The hyperfine ground state of a copper complex with 27 nuclei

A spin 1/2, S₁, has H = Σ A S₁·I (model values, MHz) with 1 × ⁶³Cu (I = 3/2, A = 40), 4 × ¹⁴N (I = 1, A = 1), 2 × ¹⁴N (I = 1, A = −3), 8 × ¹H (I = 1/2, A = −4), 8 × ¹⁴N (I = 1, A = −6) and 4 × ³¹P (I = 1/2, A = −12). Bound the lowest energy E₀.

Bounds are rounded outwards (lower ones down, upper ones up), term by term in the sums for δ. Errors come from the printed bounds.

E₀ is at least the sum of the minima of H's parts, and for spins a ≤ b a dot product lies between −a(b+1) and ab. Nucleus by nucleus, E₀ ≥ −40×(1/2)×(3/2 + 1) − 4×1×(1/2)×(1 + 1) − 2×3×(1/2)×1 − 8×4×(1/2)×(1/2) − 8×6×(1/2)×1 − 4×12×(1/2)×(1/2) = −101.

Call the groups' total spins S₂ to S₇. A star of bonds has no sign problem, so by Perron–Frobenius the ground state has each at its largest size, K = 3/2 for S₂, 4×1 = 4 for S₃, 2×1 = 2 for S₄, 8×1/2 = 4 for S₅, 8×1 = 8 for S₆ and 4×1/2 = 2 for S₇. Lieb–Mattis gives its total spin, S = |3/2 + 4 − 2 − 4 − 8 − 2 − 1/2| = 11. The collinear state gives E₀ ≤ −(1/2)×(40×3/2 + 1×4 + 3×2 + 4×4 + 6×8 + 12×2) = −79, and group by group E₀ ≥ −40×(1/2)×(3/2 + 1) − 1×(1/2)×(4 + 1) − 3×(1/2)×2 − 4×(1/2)×4 − 6×(1/2)×8 − 12×(1/2)×2 = −99.5.

Slice the couplings into nested layers, each with one coupling to a sum of spins S(…):
  39 S₁·S₂ ≥ −39×(1/2)×(3/2 + 1) = −48.75
  S₁·S(2,3) ≥ −1×(1/2)×(11/2 + 1) = −3.25
  −3 S₁·S₄ ≥ −3×(1/2)×2 = −3
  −4 S₁·S₅ ≥ −4×(1/2)×4 = −8
  −6 S₁·S₆ ≥ −6×(1/2)×8 = −24
  −12 S₁·S₇ ≥ −12×(1/2)×2 = −12
So E₀ ≥ −99.

The negative couplings give at least −47, and the positive ones can be treated better. For spin 1/2 and A > 0 the ground state has every group up and the central spin down, mixed with single flip-flops. Its energy is −ΣAK/2 − δ, where the secular equation reads δ = Σ A²K/(2ΣAK + 2δ − A). Here 2ΣAK = 128 and A²K = 40²×3/2 = 2400, 1²×4 = 4. The right side falls with δ, so upper and lower bounds alternate, starting from half the largest A:
  δ ≤ 20 gives δ ≥ 2400/128 + 4/167 ≥ 18.75 + 0.02 = 18.77
  δ ≥ 18.77 gives δ ≤ 2400/125.54 + 4/164.54 ≤ 19.12 + 0.03 = 19.15
  δ ≤ 19.15 gives δ ≥ 2400/126.3 + 4/165.3 ≥ 19.002 + 0.024 = 19.026
  δ ≥ 19.026 gives δ ≤ 2400/126.052 + 4/165.052 ≤ 19.04 + 0.025 = 19.065
So E₀ ≥ −47 − (128/4 + 19.065) = −98.065.

From above, couple spins of sizes a and b to c (a ⊗ b → c), step by step. In a coupled state Sᵢ acts as gᵢS(X) (projection theorem), with g = 1 at first. Joining X to Y adds the energy G times the product S(X)·S(Y), where G = Σ A gᵢgⱼ over the bonds between them:
  Align S(1,4,7) to 9/2: g = 1/9 for spin 1/2 and 4/9 for spin 2, inner bonds −3×1 − 12×1 = −15.
  Align S(5,6) to 12: g = 1/3 for spin 4 and 2/3 for spin 8.
  S(1,4,7) with S₂, 9/2 ⊗ 3/2 → 3: product (12 − 24.75 − 3.75)/2 = −8.25, G = 40×(1/9) = 40/9, energy −110/3; g scales by (24.75 − 8.25)/12 = 11/8 and −3/8.
  S(1,2,4,7) with S(5,6), 3 ⊗ 12 → 15: product (240 − 12 − 156)/2 = 36, G = −4×(11/72)×(1/3) − 6×(11/72)×(2/3) = −22/27, energy −88/3; g scales by (12 + 36)/240 = 1/5 and 4/5.
  S(1,2,4,5,6,7) with S₃, 15 ⊗ 4 → 11: product (132 − 240 − 20)/2 = −64, G = 1×(11/360) = 11/360, energy −88/45.
So E₀ ≤ −15 − 110/3 − 88/3 − 88/45 = −3733/45, with S = 11.

Diagonalizing 4696 states certifies −88.382 ≤ E₀ ≤ −88.381 MHz. Measured from the upper end, and relative to the 9.381 that it gains below the collinear state, the errors are 135% for nuclei, 119% for groups, 113% for layers, 103% for δ and 58% for the coupled state. At total Sᶻ = 11, ⟨Sᶻ⟩ ≈ 0.417 for S₁, −1.317 for S₂, −3.666 for S₃, 1.959 for S₄, 3.907 for S₅, 7.777 for S₆ and 1.922 for S₇, which add up to it apart from rounding.